Building the Kantorovich potential of three electrons on 7 sites of a face-centred cubic lattice

A finite lattice model has three electrons, at most one per site. With coordinates in units of 1/√2, the sites are A (1,0,0), B (0,1,0), C (2,1,0), D (2,0,1), E (1,2,2), F (2,0,3), G (1,1,3). The Coulomb pair energy 100/r is rounded to w = 100, 71, 58, 50, 45, 38 at squared distances r² = 1, 2, 3, 4, 5, 7. The mean occupations are ρ = A 0.2, B 0.2, C 0.4, D 0.5, E 0.6, F 0.6, G 0.5. A plan is a mixture of configurations (lists of occupied sites) with these means, and V is the least mean repulsion of any plan. No quantum state with these occupations has less.

The pair energies are
    B   C   D  E  F   G
A 100 100 100 50 45  45
B      71  58 58 38  45
C         100 58 45  45
D             58 71  58
E                58 100
F                   100

Given any potential u on the sites, call a configuration's repulsion minus its sum of u its net energy. If c is the lowest of the 35 net energies, averaging gives V ≥ c + Σ u_i ρ_i. Start from u = 0. The lowest configuration is AEF, so V ≥ c = 50 + 45 + 58 = 153.

If every lowest configuration has at most k electrons in a set S, but ρ(S) > k, raising u on S by δ gains δ(ρ(S) − k), until a fuller configuration ties. Each step scans many sets for an S with a large gain. It lists the configurations that are lowest, then one that ties with them soonest and its present net energy.
1. S = CDEG has ρ = 2 but gets 1 from AEF. BCG has 2 there, at 161, so δ = 8. Now u = (0, 0, 8, 8, 8, 0, 8), c = 145, V ≥ 161.
2. S = ACDEG has ρ = 2.2 but gets 2 from AEF, BCG, BDG, CEF. ACG has 3 there, at 190 − 8 − 8 = 174, so δ = 29. Now u = (29, 0, 37, 37, 37, 0, 37), c = 87, V ≥ 166.8.
3. S = DEFG has ρ = 2.2 but gets at most 2 from ACG, AEF, BCG, BDG, CEF. DEG has 3 there, at 216 − 37 − 37 − 37 = 105, so δ = 18. Now u = (29, 0, 37, 55, 55, 18, 55), c = 51, V ≥ 170.4.
4. S = FG has ρ = 1.1 but gets 1 from AEF, BDG, CEF, DEG. CFG has 2 there, at 190 − 37 − 18 − 55 = 80, so δ = 29. Now u = (29, 0, 37, 55, 55, 47, 84), c = 22, V ≥ 173.3.
5. S = DF has ρ = 1.1 but gets 1 from AEF, BDG, CEF, CFG, DEG. DEF has 2 there, at 187 − 55 − 55 − 47 = 30, so δ = 8. Now u = (29, 0, 37, 63, 55, 55, 84), c = 14, V ≥ 174.1.
6. S = ACD has ρ = 1.1 but gets 1 from AEF, BDG, CEF, CFG, DEF, DEG. CDG has 2 there, at 203 − 37 − 63 − 84 = 19, so δ = 5. Now u = (34, 0, 42, 68, 55, 55, 84), c = 9, V ≥ 174.6.

The lowest configurations can now be mixed into ρ, and such a plan attains the bound:
probability | configuration | repulsion | sum of u
0.2 | AEF | 50 + 45 + 58 = 153 | 144
0.2 | BDG | 58 + 45 + 58 = 161 | 152
0.2 | CEF | 58 + 45 + 58 = 161 | 152
0.1 | CDG | 100 + 45 + 58 = 203 | 194
0.1 | CFG | 45 + 45 + 100 = 190 | 181
0.1 | DEF | 58 + 71 + 58 = 187 | 178
0.1 | DEG | 58 + 58 + 100 = 216 | 207
Hence V = 0.2·153 + 0.2·161 + 0.2·161 + 0.1·203 + 0.1·190 + 0.1·187 + 0.1·216 = 174.6, which is 78.6 below the mean field, Σ_{i<j} w_ij ρ_i ρ_j = 253.2. Relative to that 78.6, the gap was 27% initially, 17% after step 1, 5.3% after step 3 and 0.64% after step 5.

Since c doesn't depend on ρ, the same u is a tangent bound for every other density:
charge moved | tangent bound | exact | an optimal plan
0.1 from A to C | 174.6 + 0.1·8 = 175.4 | 175.4 | 0.3 CEF + 0.2 BDG + 0.1 AEF + 0.1 CDG + 0.1 CFG + 0.1 DEF + 0.1 DEG
0.1 from D to E | 174.6 − 0.1·13 = 173.3 | 173.3 | 0.3 CEF + 0.2 AEF + 0.2 BDG + 0.2 DEG + 0.1 CFG
0.4 from F to B | 174.6 − 0.4·55 = 152.6 | 171.2 | 0.3 BDE + 0.2 BDG + 0.1 ACG + 0.1 AEF + 0.1 BCG + 0.1 CEF + 0.1 CEG
0.5 from F to D | 174.6 + 0.5·13 = 181.1 | 197.9 | 0.2 ADE + 0.2 BDG + 0.2 CDE + 0.2 CDG + 0.1 DEF + 0.1 DEG